Bounds on the magnetization curve of the spin-1/2 Heisenberg antiferromagnet on the columnar dimer cubic lattice, J = (1/2, 2/3, 1)

Spins 1/2 sit on the infinite columnar dimer cubic lattice. Its 3D cell has two sites (A1, A2), and A2(−1,0,0) is A2 shifted by (−1,0,0) cells. Each cell's six bonds form three symmetry classes:
class 1, J₁ = 1/2: A1–A2 (making dimers)
class 2, J₂ = 2/3: A1–A2(−1,0,0) (making dimers)
class 3, J₃ = 1: A1–A1(0,1,0), A1–A1(0,0,1), A2–A2(0,1,0), A2–A2(0,0,1) (making sheets)
H = Σ J Sᵢ·Sⱼ − h Σ Sᶻᵢ counts each bond once, with ħ = 1. Bound the ground-state energy per site e at every h ≥ 0, and the field h* at which all spins become polarized.

Decimal bounds and ranges are rounded outwards (lower ends down, upper ends up). Gaps and the trial energy's size come from the rounded bounds.

Let c₁, c₂, c₃ be the mean of ⟨S·S⟩ over each class, and m that of ⟨Sᶻ⟩. Then e = (1/4)c₁ + (1/3)c₂ + 2c₃ − hm. A piece with total spin T has Tᶻ ≤ T, so any rising line under its levels, plotted against T, is an operator inequality in Tᶻ. Averaged over the piece's symmetry copies, it holds for these means in any state. S₁, S₂, … are a piece's spins as listed, and a sum of spins shares its letter with its quantum number.

The bond A1–A2 has levels −3/4, 1/4 at T = 0, 1, so c₁ ≥ max[−3/4, 2m − 3/4].
The bond A1–A2(−1,0,0) likewise gives c₂ ≥ max[−3/4, 2m − 3/4].
The bond A1–A1(0,1,0) likewise gives c₃ ≥ max[−3/4, 2m − 3/4].
(a) On the six-arm star {A1, A2, A1(0,1,0), A1(0,−1,0), A1(0,0,1), A1(0,0,−1), A2(−1,0,0)}, K = S₂+…+S₇ and T = S₁+K give S₁·K = (1/2)T(T+1) − (1/2)K(K+1) − 3/8. Its lowest level for each T is −1, −3/2, −2, 3/2 at T = 1/2, 3/2, 5/2, 7/2, and Tᶻ averages to 7m. So
  c₁ + c₂ + 4c₃ ≥ max[−2, (49/2)m − 43/4].
(b) On the square {A1, A1(0,1,1), A1(0,1,0), A1(0,0,1)} (opposite corners first), K = S₁+S₂, L = S₃+S₄ and T = K+L give K·L = (1/2)T(T+1) − (1/2)L(L+1) − (1/2)K(K+1). Its lowest level for each T is −2, −1, 1 at T = 0, 1, 2, and Tᶻ averages to 4m. So
  4c₃ ≥ max[−2, 4m − 2, 8m − 3].

Minimizing e under these, with c₁ ≤ 1/4, c₂ ≤ 1/4, c₃ ≤ 1/4 and |m| ≤ 1/2, gives a broken line:
h | optimal c₁, c₂, c₃ | optimal m | e ≥
0 to 2/3 | 1/4, −1/4, −1/2 | 0 | −49/48
2/3 to 7/6 | 1/4, −7/12, −5/12 | 1/12 | −139/144 − (1/12)h
7/6 to 19/6 | −3/8, −3/8, −5/16 | 3/16 | −27/32 − (3/16)h
19/6 to 31/6 | −1/4, −1/4, −1/4 | 1/4 | −31/48 − (1/4)h
above 31/6 | 1/4, 1/4, 1/4 | 1/2 | 31/48 − (1/2)h
As e is concave in h, and its slope is at least −1/2, only the corners need proof, each by a positive combination of the inequalities:
  h = 0: e = (1/12)(−c₁) + (1/3)(c₁ + c₂ + 4c₃) + (2/3)c₃ ≥ −1/48 − 2/3 − 1/3 = −49/48
  h = 2/3: e = (1/12)(−c₁) + (1/3)(c₁ + c₂ + 4c₃) + (2/3)(c₃ − m) ≥ −1/48 − 2/3 − 1/3 = −49/48
  h = 7/6: e = (1/12)(c₂ − 2m) + (1/4)(c₁ + c₂ + 4c₃) + (c₃ − m) ≥ −1/16 − 1/2 − 1/2 = −17/16
  h = 19/6: e = (1/4)(c₁ − 2m) + (1/3)(c₂ − 2m) + 2(c₃ − m) ≥ −3/16 − 1/4 − 1 = −23/16
  h = 31/6: e = (1/4)(c₁ − 2m) + (1/3)(c₂ − 2m) + 2(c₃ − 2m) ≥ −3/16 − 1/4 − 3/2 = −31/16

Trial states give upper bounds. In the cone state the spins have azimuth 0° at A1, 180° at A2, advancing by 0°, 180° and 180° per cell along the axes, and one polar angle θ. So e ≤ −(31/48) sin²θ + (31/48) cos²θ − (1/2)h cos θ, which is least at cos θ = (6/31)h, up to 1.
State 1 has all spins up: c₁ = 1/4, c₂ = 1/4, c₃ = 1/4 and m = 1/2, so e ≤ 31/48 − (1/2)h.

The pieces are added one at a time below. Gaps are relative to 0.645, the size of the trial energy at h = 0. The last column is what the inequalities allow once e is at most the trial energy, before that is rounded.
h | e ≥ from bonds | with (a) | with (b) | e ≤ | gap | m over its saturated value
0 | −1.938 | −1.105 | −1.021 | −0.645 (cone) | 58% | ≤ 0.50
1 | −1.938 | −1.167 | −1.049 | −0.694 (cone) | 55% | ≤ 0.60
2 | −1.938 | −1.288 | −1.219 | −0.839 (cone) | 59% | ≤ 0.70
3 | −1.938 | −1.487 | −1.407 | −1.081 (cone) | 51% | 0.05 to 0.80
4 | −1.938 | −1.695 | −1.646 | −1.420 (cone) | 35% | 0.25 to 0.89
5 | −1.938 | −1.903 | −1.896 | −1.855 (cone) | 6.4% | 0.45 to 0.99

Above h = 31/6 the lower bound equals the polarized state's energy, so h* ≤ 31/6 < 5.167. The cone is lower than that state up to h = 31/6. So h* = 31/6 exactly.